Borromean windows of AAABB and its parts, in barrier-ringed wells

Particles move in the three-dimensional continuum at zero total momentum, with H = Σkᵢpᵢ² + gΣxᵢⱼ v(rᵢⱼ), p = −i∇ and v(r) = −exp(−r²) + 0.3 exp(−(r/1.5)²). Here k = ħ²/2m is 1/3 for A and 1 for B, and x is 0 for AA, 1 for AB and 0 for BB. Like particles are bosons. For AAB, ABB, AAAB, AABB and AAABB, numbered as written, bound the critical g above which H has negative spectrum. Which can be bound while none of their parts is?

Bounds are rounded outwards (lower ones down, upper ones up), which can only narrow a proved window. The table's ratios come from the printed bounds, and are also rounded outwards.

Counting nodes at zero energy shows that p² + gv first binds at g₀ ∈ [6.4118, 6.4119]. So a pair binds at g₀(kᵢ + kⱼ)/x, which is in [8.549, 8.550] for AB.
If the kinetic energy T is at least Σaᵢⱼpᵢⱼ², with each pᵢⱼ conjugate to rᵢⱼ, then H ≥ 0 for g ≤ g₀ min(a/x). The naive shares (kᵢ + kⱼ)/(number of bodies − 1) drop each pair's overall motion, and Hall and Post's (kᵢ + kⱼ)(mᵢ + mⱼ)/Σm do not. Better still, take a simplex with squared edges Dᵢⱼ, put (Dⱼₗ − Dᵢₗ)/2Dᵢⱼ of each spectator's pₗ into pᵢⱼ, match T whenever pᵢ = −pⱼ and the rest vanish, and tune D until a is nearly proportional to x. Shares and their equations are exact rationals, used unrounded, and decimals of a/x are rounded down. In the other direction, a trial state has negative energy above g = ⟨T⟩/⟨−Σxv⟩.

AAB. For AB, the naive a/x = 2/3 gives 4.274, and Hall and Post's 16/21 gives 4.885. Edges D₁₂ = 23 and D₁₃ = 21 give p₁₂ = (p₁ − p₂)/2 and p₁₃ = (p₁ − p₃)/2 − (1/21)p₂. Matching needs
a₁₂ + 0.5998 a₁₃ ≈ 0.6667
(1/4) a₁₂ + 1.2046 a₁₃ ≈ 1.333
so T ≈ 0.003225 p₁₂² + 1.106 (p₁₃² + p₂₃²). Now a/x ≥ 1.106, and nothing binds up to 7.091.

ABB. For AB, the naive a/x = 2/3 gives 4.274, and Hall and Post's 16/15 gives 6.839. Edges D₁₂ = 35 and D₂₃ = 61 give p₁₂ = (p₁ − p₂)/2 + (13/35)p₃ and p₂₃ = (p₂ − p₃)/2. Matching needs
1.0165 a₁₂ + (1/4) a₂₃ ≈ 1.333
1.5188 a₁₂ + a₂₃ ≈ 2
so T ≈ 1.309 (p₁₂² + p₁₃²) + 0.01260 p₂₃². Now a/x ≥ 1.308, and nothing binds up to 8.386.

AAAB. For AB, the naive a/x = 4/9 gives 2.849, and Hall and Post's 8/15 gives 3.419. Edges D₁₂ = 29 and D₁₄ = 25 give p₁₂ = (p₁ − p₂)/2 and p₁₄ = (p₁ − p₄)/2 − (2/25)(p₂ + p₃). Matching needs
(3/2) a₁₂ + 0.6728 a₁₄ ≈ 0.6667
(1/2) a₁₂ + 1.3528 a₁₄ ≈ 1.333
so T ≈ 0.002836 (p₁₂² + p₁₃² + p₂₃²) + 0.9846 (p₁₄² + p₂₄² + p₃₄²). Now a/x ≥ 0.9845, and nothing binds up to 6.312.

AABB. For AB, the naive a/x = 4/9 gives 2.849, and Hall and Post's 2/3 gives 4.274. Edges D₁₂ = 69, D₁₃ = 82 and D₃₄ = 120 give p₁₂ = (p₁ − p₂)/2, p₁₃ = (p₁ − p₃)/2 + (13/164)p₂ + (19/82)p₄ and p₃₄ = (p₃ − p₄)/2. Matching needs
a₁₂ + 0.7081 a₁₃ ≈ 0.6667
(1/4) a₁₂ + 1.4308 a₁₃ + (1/4) a₃₄ ≈ 1.333
2.1416 a₁₃ + a₃₄ ≈ 2
so T ≈ 0.009558 p₁₂² + 0.9280 (p₁₃² + p₁₄² + p₂₃² + p₂₄²) + 0.01253 p₃₄². Now a/x ≥ 0.9280, and nothing binds up to 5.950.

AAABB. For AB, the naive a/x = 1/3 gives 2.137, and Hall and Post's 16/33 gives 3.108. Edges D₁₂ = 39, D₁₄ = 42 and D₄₅ = 55 give p₁₂ = (p₁ − p₂)/2, p₁₄ = (p₁ − p₄)/2 + (1/28)(p₂ + p₃) + (13/84)p₅ and p₄₅ = (p₄ − p₅)/2. Matching needs
(3/2) a₁₂ + 0.8622 a₁₄ ≈ 0.6667
(1/2) a₁₂ + 1.7215 a₁₄ + (1/4) a₄₅ ≈ 1.333
2.5723 a₁₄ + a₄₅ ≈ 2
so T ≈ 0.0003583 (p₁₂² + p₁₃² + p₂₃²) + 0.7726 (p₁₄² + p₁₅² + p₂₄² + p₂₅² + p₃₄² + p₃₅²) + 0.01278 p₄₅². Now a/x ≥ 0.7725, and nothing binds up to 4.953.

Sums of correlated Gaussians (their number and time in brackets) give upper bounds. A cluster also has negative spectrum once any part of it does, which gives the better upper bound 8.550 for ABB (from AB). The last column is the critical g relative to the g at which one of the cluster's pairs first binds, so it is at most 1.
cluster | critical g ≥ | ≤, small basis | ≤, large basis | ratio
AAB | 7.091 | 7.895 (8, 0.1 s) | 7.888 (32, 1.0 s) | [0.829, 0.923]
ABB | 8.386 | 8.566 (8, 0.1 s) | 8.553 (32, 1.0 s) | [0.980, 1.000]
AAAB | 6.312 | 7.269 (6, 0.2 s) | 7.259 (28, 4.5 s) | [0.738, 0.850]
AABB | 5.950 | 6.923 (10, 0.4 s) | 6.919 (48, 8.5 s) | [0.695, 0.810]
AAABB | 4.953 | 5.908 (6, 0.7 s) | 5.901 (28, 15 s) | [0.579, 0.691]
AAB is bound with no bound part for 7.888 < g ≤ 8.549. For ABB no window below the pair's 8.549 is proved. AAAB has negative spectrum before any pair does, but AAB is only excluded up to 7.091, so which of them binds first is undecided. AABB is bound with no bound part for 6.919 < g ≤ 7.091. AAABB is bound with no bound part for 5.901 < g ≤ 5.950.